Bounds on the magnetization of the Kondo lattice model on the diamond chain at n = 2/3

Spin-½ electrons move on an infinite one-dimensional lattice with sites A, B and C in each cell. Each site i also has a localized spin ½, labelled i′. Each cell's bonds, with the far end's cell offset in brackets, are A–B, A–C, B–A(1), C–A(1). Coordination numbers are 4 for A, and 2 for B and C.

  H = −Σ_bonds t T_ij + Σ_sites J_K S_i·S_i′,

with T_ij = Σ_σ (c†_iσ c_jσ + h.c.), n_i = n_i↑ + n_i↓ and S_i the spin at i. Here t = 1 and J_K = 6. There are n = 2/3 electrons per site, or 2 per cell. Let m be twice the total Sᶻ per site, and e(m) the lowest energy per site at that m. How large can m be in a ground state, with and without a field term −b m?

Bounds are rounded outwards (lower ones down, upper ones up), the lines' intercepts down and trial values Φ up. Percentages come from the printed numbers, and the percentage of saturation is rounded up.

Lower bounds come from Anderson's argument. In a symmetry-averaged state equivalent terms have equal means, so one cell of H − μ Σ n_i − 2bSᶻ has the same mean as any cluster operator h with the same total coefficient for each type of term. That mean is at least the lowest level of h over all particle numbers. The equivalent sites are B ~ C. The coefficients are optimized on the sites A0 B0 A1, and then on A0 B0 C0 A1 B1, there with T_ij and S_i·S_j allowed on further pairs, in 5 s a point. Sites are named by position, so B1 is site B of cell 1. Upper bounds are from matrix-product states of bond dimension up to 56. The gap between the two is given relative to the energy 0.439 that the lowest trial state gains over uncorrelated sites, filled at random so as to minimize just the on-site terms. These have energy −3.000.

At m = 1/3, with sites numbered from 1 as listed, the coefficients on three sites, at μ = −2.68 and b = 1.15, round to
  h = −4(T_12 + T_23)/2 + 6(S_1·S_1′ + S_3·S_3′)/2 + 12 S_2·S_2′ + 2.68(n_1 + n_3)/2 + 5.36 n_2 − 2.3(Sᶻ_1 + Sᶻ_3)/2 − 2.3(Sᶻ_1′ + Sᶻ_3′)/2 − 4.6 Sᶻ_2 − 4.6 Sᶻ_2′.
With 0, 1, 2, … electrons the lowest levels are about −3.45, −6.41, −6.785, −6.35, −3.26, −0.04, 12.63. The proved minimum gives e ≥ [−6.7847 − 2.68 × 2 + 1.15]/3 ≥ −3.665.

At m = 13/9, the coefficients on three sites, at μ = −1.34 and b = 3.6, round to
  h = −4(T_12 + T_23)/2 + 6(S_1·S_1′ + S_3·S_3′)/2 + 12 S_2·S_2′ + 1.34(n_1 + n_3)/2 + 2.68 n_2 − 7.2(Sᶻ_1 + Sᶻ_3)/2 − 7.2(Sᶻ_1′ + Sᶻ_3′)/2 − 14.4 Sᶻ_2 − 14.4 Sᶻ_2′.
The levels are about −10.80, −14.64, −15.015, −15.013, −13.48, −10.89, −2.76. The proved minimum gives e ≥ [−15.0153 − 1.34 × 2 + 3.6 × 13/3]/3 ≥ −0.699.

The table's other lower bounds, including all those on 5 sites, come from separate certificates that are not shown. Unless stated otherwise, what follows uses the better lower bound in each row. Full polarization is m = 5/3. Each certificate holds at every m, as a line of slope b below e(m).
m | lower bound, 3 sites | lower bound, 5 sites | upper bound | gap | the better bound's line
0 | −3.686 | −3.516 | −3.439 | 18% | −3.516
1/3 | −3.665 | −3.490 | −3.423 | 15% | −4.143 + 1.957m
2/3 | −2.960 | −2.732 | −2.632 | 23% | −4.295 + 2.344m
1 | −2.208 | −1.860 | −1.747 | 26% | −4.673 + 2.813m
4/3 | −1.098 | −0.831 | −0.721 | 25% | −5.421 + 3.442m
13/9 | −0.699 | −0.445 | −0.353 | 21% | −5.471 + 3.479m
5/3 | 0.111 | 0.333 | 0.400 | 15% | –
At full polarization any large enough b will do, so no line is listed.

Without a field, no line may lie above a trial energy at the ground state's m. Here the state with m = 0 reaches −3.439, so m ≤ (−3.439 + 4.143)/1.957 ≤ 0.36. That is 22% of saturation at most. By convexity and spin reversal e(0) is the minimum, so full polarization costs at least 0.333 + 3.439 = 3.772 and at most 0.400 + 3.516 = 3.916 per site. To beat the state with m = 4/3, saturation needs b ≥ (0.333 + 0.721)/(1/3) ≥ 3.162.

In a field, m minimizes e − bm. A line a + sm and a trial value Φ of e − bm then require a + (s − b)m ≤ Φ.
  At b = 0.7 the state with m = 1/3 reaches −3.656, so m ≥ (−3.656 + 3.516)/(0 − 0.7) ≥ 0.20 and m ≤ (−3.656 + 4.143)/(1.957 − 0.7) ≤ 0.39.
  At b = 1.4 the state with m = 1/3 reaches −3.889, so m ≥ (−3.889 + 3.516)/(0 − 1.4) ≥ 0.26 and m ≤ (−3.889 + 4.295)/(2.344 − 1.4) ≤ 0.44.
  At b = 2.1 the state with m = 1/3 reaches −4.123, so m ≥ (−4.123 + 3.516)/(0 − 2.1) ≥ 0.28 and m ≤ (−4.123 + 4.295)/(2.344 − 2.1) ≤ 0.71.
  At b = 2.8 the state with m = 1 reaches −4.547, so m ≥ (−4.547 + 4.295)/(2.344 − 2.8) ≥ 0.55 and m ≤ (−4.547 + 5.471)/(3.479 − 2.8) ≤ 1.37.

Convexity also brackets the field that holds a given m between chords (lower limits under 0.01 are left out):
  m = 1/3: b ≤ (−2.632 + 3.490)/(1/3) ≤ 2.58
  m = 2/3: b ≥ (−2.732 + 3.423)/(1/3) ≥ 2.07 and b ≤ (−1.747 + 2.732)/(1/3) ≤ 2.96
  m = 1: b ≥ (−1.860 + 3.423)/(2/3) ≥ 2.34 and b ≤ (0.400 + 1.860)/(2/3) ≤ 3.39
  m = 4/3: b ≥ (−0.831 + 1.747)/(1/3) ≥ 2.74 and b ≤ (0.400 + 0.831)/(1/3) ≤ 3.70
  m = 13/9: b ≥ (−0.445 + 1.747)/(4/9) ≥ 2.92 and b ≤ (0.400 + 0.445)/(2/9) ≤ 3.81